Euler–Rayleigh sums for a finite-range well in three dimensions

(a) A particle in three dimensions has H = p² − λv, with ħ = 1, v = 1 + 3r for r < 1 and v = 0 beyond. Enclose the coupling λ₁ above which it has a negative level. Also bound the next such coupling λ₂ with the same symmetry.
(b) Enclose the coupling λ₁ above which it has a negative level with angular momentum ℓ = 1. The rest is as in (a).

Bounds are rounded outwards (lower ones down, upper ones up). Gaps and percentages come from the rounded numbers as printed.

(a) The lowest state f is radial. Here ∇²f = f″ + 2f′/r, with weight r². At zero energy f ∝ 1/r outside, so f′(1) = −f(1). The regular solution of −∇²f = λvf is Σ(−λ)ᵏfₖ, with f₀ = 1, and each rⁿ in vfₖ puts rⁿ⁺²/((n + 2)(n + 3)) into fₖ₊₁. With cₖ = fₖ(1) + fₖ′(1), Σ(−λ)ᵏcₖ is entire of order ½ and equals Π(1 − λ/λⱼ). Newton's identities give sₖ = Σλⱼ⁻ᵏ, and sₖ^(−1/k) < λ₁ < sₖ₋₁/sₖ.

Order 1:
  f₁ = r²/6 + r³/4
  c₁ = 1/2 + 1 = 3/2
  s₁ = c₁ = 3/2
so λ₁ ≥ 0.666.

Order 2:
  f₂ = r⁴/120 + r⁵/40 + r⁶/56
  c₂ = 1/24 + 3/20 + 1/8 = 19/60
  s₂ = c₁s₁ − 2c₂ = 9/4 − 19/30 = 97/60
so λ₁ ≥ 0.7864 and λ₁ ≤ 0.9279.

Order 3:
  f₃ = r⁶/5040 + r⁷/1120 + 13r⁸/10080 + r⁹/1680
  c₃ = 1/720 + 1/140 + 13/1120 + 1/168 = 263/10080
  s₃ = c₁s₂ − c₂s₁ + 3c₃ = 97/40 − 19/40 + 263/3360 = 1363/672
so λ₁ ≥ 0.78999 and λ₁ ≤ 0.79707.

Order 4:
  f₄ = r⁸/362880 + r⁹/60480 + r¹⁰/27720 + r¹¹/29568 + r¹²/87360
  c₄ = 1/40320 + 1/6048 + 1/2520 + 1/2464 + 1/6720 = 217/190080
  s₄ = c₁s₃ − c₂s₂ + c₃s₁ − 4c₄ = 1363/448 − 1843/3600 + 263/6720 − 217/47520 = 4266169/1663200
so λ₁ ≥ 0.790181 and λ₁ ≤ 0.790739.

So 0.790181 ≤ λ₁ ≤ 0.790739, a gap of 0.071% of λ₁ itself. Numerically (uncertified) λ₁ ≈ 0.7901940. On the same scale the lower bounds 0.666000, 0.786400, 0.789990 and 0.790181 miss it by 16%, 0.48%, 0.026% and 0.0016%, and the upper bounds 0.927900, 0.797070 and 0.790739 by 17%, 0.87% and 0.069%.

Removing the first term from s₂, which works best, gives λ₂ ≥ (97/60 − 1/0.790739²)^(−1/2) ≥ 7.5, against about 8.82 (uncertified).

(b) Writing ψ = rYf(r), with Y a spherical harmonic, makes f a radial function in 5 dimensions, with ∇²f = f″ + 4f′/r and weight r⁴. At zero energy f ∝ 1/r³ outside, so f′(1) = −3f(1). The regular solution of −∇²f = λvf is Σ(−λ)ᵏfₖ, with f₀ = 1, and each rⁿ in vfₖ puts rⁿ⁺²/((n + 2)(n + 5)) into fₖ₊₁. With cₖ = fₖ(1) + fₖ′(1)/3, Σ(−λ)ᵏcₖ is entire of order ½ and equals Π(1 − λ/λⱼ).

Order 1:
  f₁ = r²/10 + r³/6
  c₁ = 1/6 + 1/3 = 1/2
  s₁ = c₁ = 1/2
so λ₁ ≥ 2.

Order 2:
  f₂ = r⁴/280 + 7r⁵/600 + r⁶/108
  c₂ = 1/120 + 7/225 + 1/36 = 121/1800
  s₂ = c₁s₁ − 2c₂ = 1/4 − 121/900 = 26/225
so λ₁ ≥ 2.941 and λ₁ ≤ 4.327.

Order 3:
  f₃ = r⁶/15120 + 47r⁷/147000 + 239r⁸/475200 + r⁹/3888
  c₃ = 1/5040 + 47/44100 + 239/129600 + 1/972 = 78817/19051200
  s₃ = c₁s₂ − c₂s₁ + 3c₃ = 13/225 − 121/3600 + 78817/6350400 = 46457/1270080
so λ₁ ≥ 3.0124 and λ₁ ≤ 3.1592.

So 3.0124 ≤ λ₁ ≤ 3.1592, a gap of 4.9% of λ₁ itself. Numerically (uncertified) λ₁ ≈ 3.02240. On the same scale the lower bounds 2.0000, 2.9410 and 3.0124 miss it by 34%, 2.7% and 0.33%, and the upper bounds 4.3270 and 3.1592 by 43% and 4.5%.

Removing the first term from s₂, which works best, gives λ₂ ≥ (26/225 − 1/3.1592²)^(−1/2) ≥ 8, against about 14.5 (uncertified).